Certified correlations of the spin-1 Heisenberg bond-alternating chain with single-ion anisotropy

Each cell n ∈ ℤ has spins aₙ and bₙ of length 1 (ħ = 1), and

H = Σₙ [−aₙ·bₙ + 1.5 bₙ·aₙ₊₁ − 0.5 [(aᶻₙ)² + (bᶻₙ)²]].

Bound the mean of O = bₙ·aₙ₊₁, averaged over n, in every ground state, and then other correlations.

Bounds, including those on probabilities, are rounded outwards (lower ones down, upper ones up). Widths and probabilities come from the printed bounds.

The spectrum of O runs from −2 to 1. A matrix-product state of bond dimension χ = 48 has energy at most U = −4.0982 per cell. A ground state of H is a trial state for H + tΣₙO, so if that operator's energy is at least L(t), then t⟨O⟩ ≥ L(t) − U.

For t = 2, that operator is the sum of the translates of

K = −a₁·b₁ + 3.5 b₁·a₂ + 0.04 (aᶻ₁)² − 0.54 (aᶻ₂)² − 0.5 (bᶻ₁)².

The sectors of K begin at −8.0041 for total Sᶻ = 0, −7.999 for ±1, −4.575 for ±2 and 1.5 for ±3. So ⟨O⟩ ≥ (−8.005 + 4.0982)/2 ≥ −1.954.

For t = −1, take

K = −a₁·b₁ + 0.5 b₁·a₂ + 0.3 (aᶻ₁)² − 0.8 (aᶻ₂)² − 0.5 (bᶻ₁)².

The sectors of K begin at −2.615 for total Sᶻ = 0, −2.620 for ±1, −1.845 for ±2 and −1.5 for ±3. So ⟨O⟩ ≤ (−2.620 + 4.0982)/(−1) ≤ −1.478.

Averaged over translations, any state's density matrix on the consecutive sites a₁, b₁, a₂, b₂, a₃, b₃ (written a₁…b₃) has equal marginals on its first and last four spins. Minimizing the energy over all such matrices, at round values of t picked with hindsight from the optimization below, gives:

t | L(t) | ⟨O⟩
−1 | −2.589 | ≤ −1.509
−0.5 | −3.311 | ≤ −1.574
−0.2 | −3.7954 | ≤ −1.514
0.2 | −4.4872 | ≥ −1.945
0.5 | −5.030 | ≥ −1.864
1 | −5.961 | ≥ −1.863

With t optimized for each side, and shown rounded, the interval closes as follows. Each row rests on separate certificates, which are not printed. Widths are fractions of the operator's spectral range.

best cluster tried of each length, by L(0) | L(0) | best t (lower, upper) | ⟨O⟩ | width | time
a₁b₁a₂ | −4.263 | 2.87, −0.927 | −1.947 to −1.480 | 16% | 0.08 s
a₁…b₂ | −4.261 | 2.86, −0.917 | −1.947 to −1.483 | 15% | 0.2 s
a₁…a₃ | −4.156 | 0.964, −0.56 | −1.879 to −1.550 | 11% | 0.5 s
a₁…b₃ | −4.136 | 0.69, −0.4557 | −1.858 to −1.577 | 9.4% | 3 s

Without any U, a₁…b₃ allows −2 to 1; with U = −3.49999 (χ = 1), −2 to −0.999; with U = −3.978 (χ = 2), −1.950 to −1.395; with U = −4.0939 (χ = 4), −1.864 to −1.567.

The same method bounds other means. The last two columns, from the density matrix that gives L(0) and from the trial state, are uncertified.

operator | spectral range | proved on a₁…b₃ | width | at L(0) | trial state
aₙ·bₙ | 3 | 0.548 to 0.870 | 11% | 0.732 | 0.711
bₙ·aₙ₊₁ | 3 | −1.858 to −1.577 | 9.4% | −1.732 | −1.720
(aᶻₙ)² | 1 | 0.706 to 0.890 | 18% | 0.807 | 0.807
aᶻₙbᶻₙ | 2 | 0.254 to 0.731 | 24% | 0.515 | 0.493
aˣₙbˣₙ + aʸₙbʸₙ | 2.828 | 0.059 to 0.439 | 13% | 0.217 | 0.218
bᶻₙaᶻₙ₊₁ | 2 | −0.880 to −0.649 | 12% | −0.781 | −0.781
bˣₙaˣₙ₊₁ + bʸₙaʸₙ₊₁ | 2.828 | −1.159 to −0.711 | 16% | −0.951 | −0.939
aᶻₙaᶻₙ₊₁ | 2 | −0.736 to −0.275 | 23% | −0.526 | −0.499
aˣₙaˣₙ₊₁ + aʸₙaʸₙ₊₁ | 2.828 | −0.519 to −0.071 | 16% | −0.283 | −0.269

These averages over n have consequences. The spins bₙ and aₙ₊₁ are entangled for at least some n, as −1.577 < −1, the limit for separable states. The spin aₙ has z component 0 with mean probability 11.0 to 29.4%.